Choosing N-representability conditions beyond P, Q and G: 8 electrons in 7 orbitals of the singlet [CH]CSC with its C1–C2 bond stretched to 2.90 Å

The singlet C₃H₆S (SMILES [CH]CSC, with its heavy atoms numbered from the left), with its C1–C2 bond stretched from 1.44 to 2.90 Å. Bond lengths in Å: C2–H6 1.11. We keep 8 electrons in 7 atom-centred combinations of RHF/cc-pVDZ orbitals, and freeze the other 32. They are 1 = sp(C2→H6), 2 = s(H6), 3 = p(C1→C2), 4 = sp(C2→C1), 5 = sp(C1), 6 = p(S), 7 = p(C1).

H = Σ h_pq E_pq + ½ Σ (pq|rs)(E_pq E_rs − δ_qr E_ps), where E_pq = a_p†a_q + b_p†b_q, and a and b annihilate up and down electrons. Our bounds are for this finite model, defined by these rounded integrals, with h_pq = h_qp, (pq|rs) = (qp|rs) = (rs|pq) and all others zero. Repulsion integrals under 2 were replaced by their mean field. All energies are in millihartree.
h11 = −2603, h22 = −2164, h33 = −2250, h44 = −2447, h55 = −2472, h66 = −1927, h77 = −2206, h12 = −410, h13 = −10, h14 = −92, h16 = −52, h17 = −5, h23 = −7, h24 = −4, h25 = −2, h27 = −4, h34 = −2, h35 = −144, h36 = 3, h37 = −8, h45 = −10, h46 = 36, h47 = −4, h56 = −1, h57 = −14, h67 = 3
(11|11) = 804, (11|22) = 494, (11|33) = 208, (11|44) = 561, (11|55) = 179, (11|66) = 252, (11|77) = 179, (22|22) = 796, (22|33) = 180, (22|44) = 347, (22|55) = 162, (22|66) = 210, (22|77) = 164, (33|33) = 553, (33|44) = 239, (33|55) = 520, (33|66) = 138, (33|77) = 518, (44|44) = 588, (44|55) = 205, (44|66) = 243, (44|77) = 204, (55|55) = 645, (55|66) = 130, (55|77) = 558, (66|66) = 473, (66|77) = 126, (77|77) = 610
(12|12) = 15, (14|14) = 54, (16|16) = 2, (24|24) = 7, (34|34) = 6, (35|35) = 82, (37|37) = 30, (57|57) = 94
(11|12) = 8, (11|13) = −2, (11|14) = 9, (11|15) = −3, (11|16) = −14, (11|17) = −3, (11|23) = −2, (11|25) = −2, (11|34) = −21, (11|35) = 25, (11|37) = 3, (11|45) = −5, (11|57) = 5, (22|12) = 27, (22|13) = 2, (22|14) = 2, (22|15) = −2, (22|16) = −6, (22|23) = −9, (22|24) = −30, (22|25) = −5, (22|27) = −3, (22|34) = −5, (22|35) = 18, (22|37) = 5, (22|45) = −2, (22|46) = −4, (22|47) = 2, (22|57) = 10, (33|14) = 16, (33|24) = 6, (33|34) = −12, (33|35) = 26, (33|36) = −3, (33|46) = 2, (44|12) = −12, (44|13) = −2, (44|14) = 22, (44|16) = −4, (44|24) = 14, (44|34) = −11, (44|35) = 32, (44|45) = −4, (44|46) = 3, (55|14) = 13, (55|24) = 5, (55|34) = −16, (55|35) = −10, (55|36) = −3, (66|14) = −11, (66|16) = 3, (66|34) = −3, (66|35) = 11, (77|14) = 13, (77|24) = 5, (77|34) = −15, (77|35) = 5, (77|36) = −3, (77|67) = 2
(12|14) = 2, (12|24) = −4, (13|14) = −5, (14|16) = −2, (14|34) = 2, (14|35) = 4, (14|57) = 2, (34|35) = 4, (35|45) = −5, (37|47) = −2, (37|57) = 10

How cheaply can we bound the energy E of the lowest singlet to within 0.5? The variational 2-RDM (two-electron reduced density matrix) lower bound, or bootstrap, is a semidefinite program. Its unknowns are the one- and two-body moments (expectation values), and it minimizes ⟨H⟩ under conditions that the true state meets. The moments that it finds, the minimizer, need not be those of any state. They can be taken real, and averaged over spin rotations. We start with the sum rules ⟨N⟩ = 8, ⟨E_pq N⟩ = 8⟨E_pq⟩ and ⟨S²⟩ = 0, and with ⟨O†O⟩ ≥ 0 for every O that removes two electrons (the P condition), adds two (Q) or moves one (G). At each step we try further conditions, going on to larger ones, up to a limit, if none gains much. We shortlist them by their results, and from that list keep the cheapest that meets the target, or else the cheapest that gains at least three quarters as much as the best.

For orbital 1, say, α1 = a1†a1, β1 = b1†b1, α1′ = 1 − α1, n1 = E11, m1 = 2 − n1, q1 = n1 − 1, S1 is its spin, and z1 and s1 project on zero and single occupation. A configuration lists the number of electrons in each orbital. The upper bound comes from a trial state, here the lowest singlet eigenvector, at −11636.99. Its main configurations, with their weights rounded down, are 1111220 47.6%, 2011220 21.2%, 0211220 12.4%, 1102220 3.9%, 1120220 2.7%, 2020220 1.6%. Numbers are computed in floating point unless they are called proved. Proved bounds are rounded outwards. Unproved energies and gains can be off by 1 in their last digit, as we round them so that they add up. Working uses the printed numbers, an expectation value given without working uses the unrounded moments, and a 0 may be a small number rounded.

Step 1. P, Q and G give −11641.09, which leaves a gap of 4.10. We show a few of the moments, rounded, in units of 10⁻⁴. We mostly pick ones that differ a lot from the trial state's, or that a test below depends on.
moment | meaning | trial state | minimizer
q3 | excess electrons in p(C1→C2) | −95 | −520
z5 | sp(C1) empty | 291 | 341
m5n7 | holes in sp(C1) times electrons in p(C1) | 1134 | 1406
S4·S5 | spin correlation of sp(C2→C1) and sp(C1) | −38 | −85
S4·S7 | spin correlation of sp(C2→C1) and p(C1) | −4 | −270
E35 | an electron from sp(C1) to p(C1→C2) | 577 | 607
E35² | a pair from sp(C1) to p(C1→C2) | −150 | −382
Against the trial state, the minimizer changes the terms of H that move no electrons by −2.3. Among the others, it saves most on moving a pair from sp(C1) to p(C1→C2) (−1.9), then an electron from sp(C1) to p(C1→C2) (−1.8).

Erdahl's T1 condition is ⟨O†O + OO†⟩ ≥ 0 for any sum O of products of three annihilators. The three-body terms cancel. T2 is like T1, but for products of a creator followed by two annihilators. The negative eigenvalues of the whole T1 matrix, over spin orbitals, add up to −1955 in those units, with most weight on products of the orbitals 357 (18%), 124 (7%), 457 (7%) and 123 (7%). Those of T2 add up to −7735, led by 4†57 (6%), 5†45 (4%), 5†35 (4%) and 3†34 (3%).

To find the numbered tests, we scan thousands of simple inequalities at the minimizer, and pick a few that it breaks, favouring short ones with a large estimated gain.

(1) W = S4·S5 − S3·S5 vanishes unless sp(C1) has an unpaired electron. If only orbital 4 has one too, W ≥ −¾, and if only 3 has, W ≥ −¼. If both have, W is 0 in the quartet and ±½√3 in the doublets. So, rounding down, W ≥ −⅞ s5.
⟨⅞ s5 + S4·S5 − S3·S5⟩ = ⅞(82) + (−85) − 34 ≈ −47, which is impossible. The trial state gives 13. Mixing in 47/60 ≈ 78% of the trial state would repair it, so alone it can close at most that much of the gap.

(2) X = α4 + β5′ − β7 takes integer values, so X(X − 1) ≥ 0.
⟨½X(X − 1)⟩ = ⟨β7 + α4β5′ − α4β7 − β5′β7⟩ = 547 + 191 − 404 − 352 = −18, which is impossible. The trial state gives 12. So alone it can close at most 18/30 ≈ 60% of the gap.

T2′ extends T2 by letting each of its two squares add its own single annihilators, on any of the same orbitals, to O. Braces limit O to some orbitals. Three sets in braces give the orbitals for each of O's three factors. Doublet or quartet limits O to that spin.
A condition's cost is its number of Lagrange multipliers: one for an equation or inequality, and r(r + 1)/2 for each spin block with r rows, which makes 3724 for P, Q and G. Its least eigenvalue is that of its matrix at the current minimizer, in the moments' units, with a row for each distinct product of operators. Its gain is the rise in the bound when we add it and solve again.
To search for good orbitals for a type of condition, we estimate the gains of many choices, solve with up to three of the most promising, and list the best. Other candidates may just take the orbitals of a numbered test. In all we solve with 15 conditions, and list 9.
condition | cost | least eigenvalue | gain
(1) alone | 1 | – | 0.02
(2) alone | 1 | – | 0.05
T1 on {3,5,7} | 37 | −66 | 0.36
doublet T2 on {1,2}†{1,2}{1,4} | 105 | −36 | 0.18
(2) for every choice of orbitals | 105 | – | 0.05
(1) for every choice of orbitals | 210 | – | 0.02
T1 on {1,6}{1,2,3}{1,2,4} | 345 | −55 | 0.90
T2 on {1,2,3,6}†{1,2}{2,4} | 484 | −39 | 0.36
T2′ on {4,5}†{3,5}{1,3,4} | 520 | −117 | 0.90
We keep T1 on {1,6}{1,2,3}{1,2,4}, and the gap falls to 3.20.

Step 2.
moment | meaning | trial state | minimizer
q3 | excess electrons in p(C1→C2) | −95 | −413
m5n7 | holes in sp(C1) times electrons in p(C1) | 1134 | 1401
q3n7 | excess electrons in p(C1→C2) times electrons in p(C1) | −21 | −411
S4·S7 | spin correlation of sp(C2→C1) and p(C1) | −4 | −203
E35 | an electron from sp(C1) to p(C1→C2) | 577 | 594

The negative eigenvalues of T1 add up to −1971, led by 357 (16%), 457 (6%), 124 (6%) and 344 (6%). Those of T2 add up to −7697, led by 4†57 (5%), 5†45 (4%), 5†35 (4%) and 4†37 (3%).

(3) This tests the amplitude for moving an electron from sp(C1) to p(C1→C2) with the T1 operators u = a3b5a7, v = a5b5a7 and w = b3a4a7, writing (u,v) for ⟨u†v + vu†⟩.
(u,u) = ⟨α3β5α7 + α3′β5′α7′⟩ = ⟨β5′ − α3β5′ + α3α7 − β5′α7⟩ = 377 − 193 + 148 − 349 = −17, which is already impossible
(v,v) = ⟨α5β5α7 + α5′β5′α7′⟩ = ⟨α7 + α5′β5′ − α5′α7 − β5′α7⟩ = 516 + 338 − 352 − 349 = 153
(w,w) = ⟨β3α4α7 + β3′α4′α7′⟩ = ⟨1 − β3 − α4 − α7 + β3α4 + β3α7 + α4α7⟩ = 10000 − 4794 − 5202 − 516 + 4228 + 162 + 217 = 4095
(u,v) = ⟨−a3†a5β5′ + a3†a5α7⟩ = −(−11) + 67 = 78
(u,w) = ⟨−a4†b3†b5a3⟩ = 102
(v,w) = ⟨−a4†b3†b5a5⟩ = −378
For O = 15u − 7v − w, (O,O) = 225(−17) + 49(153) + 4095 − 210(78) − 30(102) + 14(−378) = −16965, which is impossible. The trial state gives 1355.

(4) X = α3 + α7 − β5′ takes integer values, so X(X − 1) ≥ 0.
⟨½X(X − 1)⟩ = ⟨β5′ − α3β5′ + α3α7 − β5′α7⟩ = 377 − 193 + 148 − 349 = −17, which is impossible. The trial state gives 3.7.

We solve with 13 conditions, and list 8.
condition | cost | least eigenvalue | gain
(3) with any coefficients | 6 | −60 | 0.58
T1 on {7}{3,5}{4,5} | 34 | −95 | 0.66
(4) for every choice of orbitals | 105 | – | 0.03
doublet T2 on {4,5}†{3,4}{3,4,5} | 136 | −94 | 0.42
quartet T2 on {4,5}†{1,4,5,7}{3,4,5,7} | 210 | −79 | 1.08
T2 on {5}†{1,3,5}{3,4,5,7} | 255 | −74 | 0.72
T1 on {4,5}{1,3,5}{3,5,7} | 345 | −105 | 0.79
T2′ on {4,5}†{3,5}{1,3,4} | 520 | −115 | 0.83
We keep quartet T2 on {4,5}†{1,4,5,7}{3,4,5,7}, and the gap falls to 2.12.

Step 3.
moment | meaning | trial state | minimizer
n7 | electrons in p(C1) | 581 | 873
q3 | excess electrons in p(C1→C2) | −95 | −308
S4·S7 | spin correlation of sp(C2→C1) and p(C1) | −4 | −154
E35 | an electron from sp(C1) to p(C1→C2) | 577 | 610
E35² | a pair from sp(C1) to p(C1→C2) | −150 | −237

The negative eigenvalues of T1 add up to −1491, led by 357 (14%), 345 (7%), 123 (6%) and 457 (6%). Those of T2 add up to −5758, led by 4†57 (3%), 3†34 (3%), 7†47 (3%) and 5†57 (3%).

We can ask that a few orbitals have a positive reduced density matrix, with only the electron numbers and spins that the other orbitals can complete. Its higher moments are new unknowns, shared with any other condition on those orbitals. A density matrix has a row for each allowed state. Higher moments are chosen to make the least eigenvalue as large as possible, even where kept conditions share them.
We solve with 34 conditions, and list 12. From a long list like this one we also drop some at random, but never the best of all.
condition | cost | least eigenvalue | gain
T1 on {7}{4,5,7}{1,3,4,5} | 151 | −50 | 0.10
doublet T2 on {1,3,4,5}†{7}{3,4,5,7} | 406 | −22 | 0.06
T2′ on {2,3,4,5,7}†{5}{3,7} | 520 | −7.2 | 0.01
T2′ on {4,5}†{3,5}{1,3,4} | 520 | −20 | 0.03
T1 on {2,3,4,5,7} | 875 | −66 | 0.29
T1 on {5,7}{1,4,5,7}{3,4,5,6,7} | 925 | −57 | 0.33
T2 on {1,3,4,5,6}†{7}{2,3,4,5} | 1030 | −35 | 0.18
T2′ on {1,2,3,4,5}†{7}{3,4,5,7} | 1248 | −34 | 0.16
density matrices of {1,2,4,7} and {3,4,5,7} | 1804 | −1.6 | 0.98
T1 on {2,3,4,5,6,7} | 2695 | −69 | 0.58
T1 on {1,2,7}{1,3,5}{2,3,4,5,6,7} | 2836 | −69 | 0.59
quartet T2 on {1,2,3,4,5}†{1,3,4,5,7}{2,3,4,5,7} | 2850 | −46 | 0.63
The last addition has cut the gain of T2′ on {4,5}†{3,5}{1,3,4} from 0.83 to 0.03. We keep the density matrices of {1,2,4,7} and {3,4,5,7}, and the gap falls to 1.14.

Step 4.
moment | meaning | trial state | minimizer
q3 | excess electrons in p(C1→C2) | −95 | −158
q3n7 | excess electrons in p(C1→C2) times electrons in p(C1) | −21 | −93
S4·S7 | spin correlation of sp(C2→C1) and p(C1) | −4 | −48
E35² | a pair from sp(C1) to p(C1→C2) | −150 | −183
E31m5 | an electron from sp(C2→H6) to p(C1→C2), times holes in sp(C1) | 4 | −34
Against the trial state, the minimizer changes the terms of H that move no electrons by −0.30. Among the others, it saves most on moving a pair from sp(C1) to p(C1→C2) (−0.27), then an electron from sp(C1) to p(C1→C2) (−0.26), then a pair from sp(C2→H6) to sp(C2→C1) (−0.19).

The negative eigenvalues of T1 add up to −855, led by 357 (9%), 123 (8%), 124 (7%) and 134 (7%). Those of T2 add up to −3034, led by 3†12 (3%), 4†12 (3%), 5†35 (3%) and 5†45 (3%).

(5) This tests the amplitude for moving an electron from sp(C2→H6) to p(C1→C2) with the T1 operators u = a3a5a7 and v = a1a5a7.
(u,u) = ⟨α3α5α7 + α3′α5′α7′⟩ = ⟨α5′ − α3α5′ + α3α7 − α5′α7⟩ = 325 − 179 + 143 − 287 = 2
(v,v) = ⟨α1α5α7 + α1′α5′α7′⟩ = ⟨α5′ − α1α5′ + α1α7 − α5′α7⟩ = 325 − 179 + 182 − 287 = 41
(u,v) = ⟨−a3†a1α5′ + a3†a1α7⟩ = −(−9) + 8 = 17
For O = 4u − v, (O,O) = 16(2) + 41 − 8(17) = −63, which is impossible. The trial state gives 47. So alone it can close at most 63/110 ≈ 57% of the gap.

We solve with 15 conditions, and list 10.
condition | cost | least eigenvalue | gain
(5) alone | 1 | – | 0.00
T1 on {5}{7}{1,3} | 13 | −4.5 | 0.00
density matrices of {1,2,3}, {1,2,5}, {1,3,5} and {2,3,5} | 420 | −0.46 | 0.02
quartet T2 on {2,3,4,5}†{1,3,4,5}{2,3,4,5} | 820 | −22 | 0.11
T2′ on {3,4,5}†{4,5}{1,3,4} | 981 | −11 | 0.05
doublet T2 on {3,4,5}†{1,2,3,4}{1,3,4,5} | 2415 | −21 | 0.09
quartet T2 on {1,2,3,4,5}†{1,3,4,5,7}{2,3,4,5,7} | 2850 | −29 | 0.28
all of T1 | 6958 | −36 | 0.59
T2′ on {1,2,3,4,5}†{1,3,4}{1,2,4,5} | 7140 | −39 | 0.24
doublet T2 on {1,2,3,4,5,6}†{1,2,4}{1,3,4,5} | 7260 | −29 | 0.23
We keep all of T1, and the gap falls to 0.55.

Step 5.
moment | meaning | trial state | minimizer
n7 | electrons in p(C1) | 581 | 622
q3 | excess electrons in p(C1→C2) | −95 | −127
S4·S7 | spin correlation of sp(C2→C1) and p(C1) | −4 | −26
E35 | an electron from sp(C1) to p(C1→C2) | 577 | 583
E35² | a pair from sp(C1) to p(C1→C2) | −150 | −174

The whole T1 matrix has hardly any negative part. The negative eigenvalues of T2 add up to −288, led by 3†44 (6%), 5†15 (4%), 5†45 (4%) and 4†34 (4%).

We solve with 10 conditions, and list 6.
condition | cost | least eigenvalue | gain
T1 on {1,2,3,4,5} | 875 | 1.5 | 0.00
quartet T2 on {1,2,3,4,5}†{1,3,4,5,7}{2,3,4,5,7} | 2850 | −2.7 | 0.02
doublet T2 on {3,4,5}†{1,2,3,4,5}{1,2,3,4,5,6} | 5565 | −4.6 | 0.01
T2′ on {1,3,4,5}†{1,2,3,4,5}{1,2,3,4,5} | 6925 | −5.5 | 0.02
quartet T2 | 10878 | −5.0 | 0.10
doublet T2 on {1,2,3,4,5,6,7}†{1,3,4}{1,2,3,4,5,7} | 17955 | −5.9 | 0.19
We keep quartet T2, and the gap falls to 0.45.

These five additions cost 20195, and meet the target. Leaving out each addition in turn would lose 0.00, 0.00, 0.23, 0.09 and 0.10. So T1 on {1,6}{1,2,3}{1,2,4}, the costliest that the target can spare, could now be dropped, which would save 345 and leave a gap of 0.45. For comparison, P, Q and G would leave 0.85 with all of T1 at a cost of 6958, or 0.06 with all of T2′ at a cost of 74781.

For the conditions that we kept, the Lagrange multipliers write H as a constant plus terms with nonnegative expectation values (a sum-of-squares certificate, too long to print). Rounding them and the trial state, checking in exact arithmetic and rounding the result outwards proves −11637.45 ≤ E ≤ −11636.99.
Evaluating the certificate in the trial state shows where the remaining gap is, rounded so as to add up: 0.04 in Q, 0.19 in G, 0.06 in the density matrices of {1,2,4,7} and {3,4,5,7}, 0.06 in all of T1 and 0.10 in quartet T2. The other conditions have under 0.01 each.